Anticommuting sets for a multi-spin Ising model in a transverse field on an open chain of five sites

Each site has a spin ½ with Pauli matrices X, Y, Z, and a string is a product of these. Enclose the lowest eigenvalue E₀ of
  (a) H = −Z₃Z₄Z₅ − Z₁Z₂Z₃ − Z₂Z₃Z₄ − X₁ − 2X₂ − X₃ − 2X₄ − X₅
  (b) H = −Z₃Z₄Z₅ − Z₁Z₂Z₃ − Z₂Z₃Z₄ − X₁ − X₂ − X₃ − X₄ − X₅

Bounds are rounded outwards (lower ones down, upper ones up). Percentages come from the rounded numbers as printed.

(a) Giving each term its own lowest eigenvalue, E₀ ≥ −10. These terms anticommute:
  Z₃Z₄Z₅ with X₃, X₄, X₅
  Z₁Z₂Z₃ with X₁, X₂, X₃
  Z₂Z₃Z₄ with X₂, X₃, X₄
A sum Σ aP of mutually anticommuting strings squares to Σ a², so it is at least −√(Σ a²). Splitting the terms into such groups,
  −2X₂ − Z₁Z₂Z₃ ≥ −√(4 + 1) = −√5
  −2X₄ − Z₂Z₃Z₄ ≥ −√(4 + 1) = −√5
  −X₅ − Z₃Z₄Z₅ ≥ −√(1 + 1) = −√2
  −X₁ − X₃ ≥ −2 (term by term)
and E₀ ≥ −2 − √2 − 2√5 ≥ −7.8864.

Putting a = ⟨P⟩ gives Σ⟨P⟩² ≤ 1 on any such set. These inequalities can be added with weights, even where the sets overlap. The weighted sets
  3 × {Z₁Z₂Z₃, X₁}
  4 × {Z₁Z₂Z₃, X₂}
  2 × {Z₂Z₃Z₄, X₂}
  5 × {Z₂Z₃Z₄, X₄}
  3 × {Z₃Z₄Z₅, X₃}
  1 × {Z₃Z₄Z₅, X₄}
  3 × {Z₃Z₄Z₅, X₅}
add up to 7⟨Z₃Z₄Z₅⟩² + 7⟨Z₁Z₂Z₃⟩² + 7⟨Z₂Z₃Z₄⟩² + 3⟨X₁⟩² + 6⟨X₂⟩² + 3⟨X₃⟩² + 6⟨X₄⟩² + 3⟨X₅⟩² ≤ 21. By Cauchy–Schwarz, with each squared coupling divided by its coefficient in that sum,
  ⟨H⟩² ≤ 21·(1/7 + 1/7 + 1/7 + 1/3 + 4/6 + 1/3 + 4/6 + 1/3) = 58,
so E₀ ≥ −√58 ≥ −7.6158.

For an upper bound, start from the state with X₁ = X₂ = X₃ = X₄ = X₅ = 1. With c = cos θ and s = sin θ, U = exp(iθG/2) has U†PU = cP + i·sPG if P anticommutes with G. Apply U in turn for
  G = Y₁Z₂Z₃, c₁ = 24/25, s₁ = 7/25
  G = Z₃Z₄Y₅, c₂ = 24/25, s₂ = 7/25
  G = Z₂Z₃Y₄, c₃ = 40/41, s₃ = 9/41
Only products of the fixed strings have nonzero means in the starting state, so ⟨Z₃Z₄Z₅⟩ = s₂c₃ = 56/205, ⟨Z₁Z₂Z₃⟩ = s₁ = 7/25, ⟨Z₂Z₃Z₄⟩ = c₂s₃ = 216/1025, ⟨X₁⟩ = c₁ = 24/25, ⟨X₂⟩ = c₁c₃ = 192/205, ⟨X₃⟩ = c₁c₂c₃ = 4608/5125, ⟨X₄⟩ = c₂c₃ = 192/205, ⟨X₅⟩ = c₂ = 24/25. This gives ⟨H⟩ = −56/205 − 7/25 − 216/1025 − 24/25 − 2·(192/205) − 4608/5125 − 2·(192/205) − 24/25 ≤ −7.3293.

Hence −7.6158 ≤ E₀ ≤ −7.3293, a gap of 3.9% of the trial energy's depth below the spectrum's mean (at 0). Numerically (uncertified) E₀ ≈ −7.3578, so the lower bound has 90% of the slack. In the numerical ground state the sets have Σ⟨P⟩² ≈ 1.00, 0.96, 0.94, 0.94, 0.91, 0.96, 1.00. Equality in the bound would need, among other things, ⟨Z₂Z₃Z₄⟩ ≈ 0.39, ⟨Z₃Z₄Z₅⟩ ≈ 0.39 and ⟨Z₁Z₂Z₃⟩ ≈ 0.39, where that state has 0.22, 0.26 and 0.26.

(b) Term by term, E₀ ≥ −8. Grouping the terms,
  −X₃ − Z₁Z₂Z₃ ≥ −√(1 + 1) = −√2
  −X₄ − Z₂Z₃Z₄ ≥ −√(1 + 1) = −√2
  −X₅ − Z₃Z₄Z₅ ≥ −√(1 + 1) = −√2
  −X₁ − X₂ ≥ −2 (term by term)
and E₀ ≥ −2 − 3√2 ≥ −6.2427.

The weighted sets
  3 × {Z₁Z₂Z₃, X₁}
  2 × {Z₁Z₂Z₃, X₃}
  3 × {Z₂Z₃Z₄, X₂}
  2 × {Z₂Z₃Z₄, X₄}
  1 × {Z₃Z₄Z₅, X₃}
  1 × {Z₃Z₄Z₅, X₄}
  3 × {Z₃Z₄Z₅, X₅}
add up to 5⟨Z₃Z₄Z₅⟩² + 5⟨Z₁Z₂Z₃⟩² + 5⟨Z₂Z₃Z₄⟩² + 3⟨X₁⟩² + 3⟨X₂⟩² + 3⟨X₃⟩² + 3⟨X₄⟩² + 3⟨X₅⟩² ≤ 15. By Cauchy–Schwarz,
  ⟨H⟩² ≤ 15·(1/5 + 1/5 + 1/5 + 1/3 + 1/3 + 1/3 + 1/3 + 1/3) = 34,
so E₀ ≥ −√34 ≥ −5.8310.

For an upper bound, start from the state with X₁ = X₂ = X₃ = X₄ = X₅ = 1. Apply U in turn for
  G = Z₁Z₂Y₃, c₁ = 24/25, s₁ = 7/25
  G = Z₂Z₃Y₄, c₂ = 24/25, s₂ = 7/25
  G = Z₃Z₄Y₅, c₃ = 24/25, s₃ = 7/25
Then ⟨Z₃Z₄Z₅⟩ = s₃ = 7/25, ⟨Z₁Z₂Z₃⟩ = s₁ = 7/25, ⟨Z₂Z₃Z₄⟩ = s₂ = 7/25, ⟨X₁⟩ = c₁ = 24/25, ⟨X₂⟩ = c₁c₂ = 576/625, ⟨X₃⟩ = c₁c₂c₃ = 13824/15625, ⟨X₄⟩ = c₂c₃ = 576/625, ⟨X₅⟩ = c₃ = 24/25. This gives ⟨H⟩ = −7/25 − 7/25 − 7/25 − 24/25 − 576/625 − 13824/15625 − 576/625 − 24/25 ≤ −5.4879.

Hence −5.8310 ≤ E₀ ≤ −5.4879, a gap of 6.3% of the trial energy's depth below the spectrum's mean (at 0). Numerically E₀ ≈ −5.5256, so the lower bound has 89% of the slack. In the ground state the sets have Σ⟨P⟩² ≈ 0.99, 0.82, 0.90, 0.90, 0.82, 0.89, 0.99. Equality in the bound would need, among other things, ⟨Z₃Z₄Z₅⟩ ≈ 0.51, ⟨Z₁Z₂Z₃⟩ ≈ 0.51 and ⟨Z₂Z₃Z₄⟩ ≈ 0.51, where that state has 0.36, 0.36 and 0.38.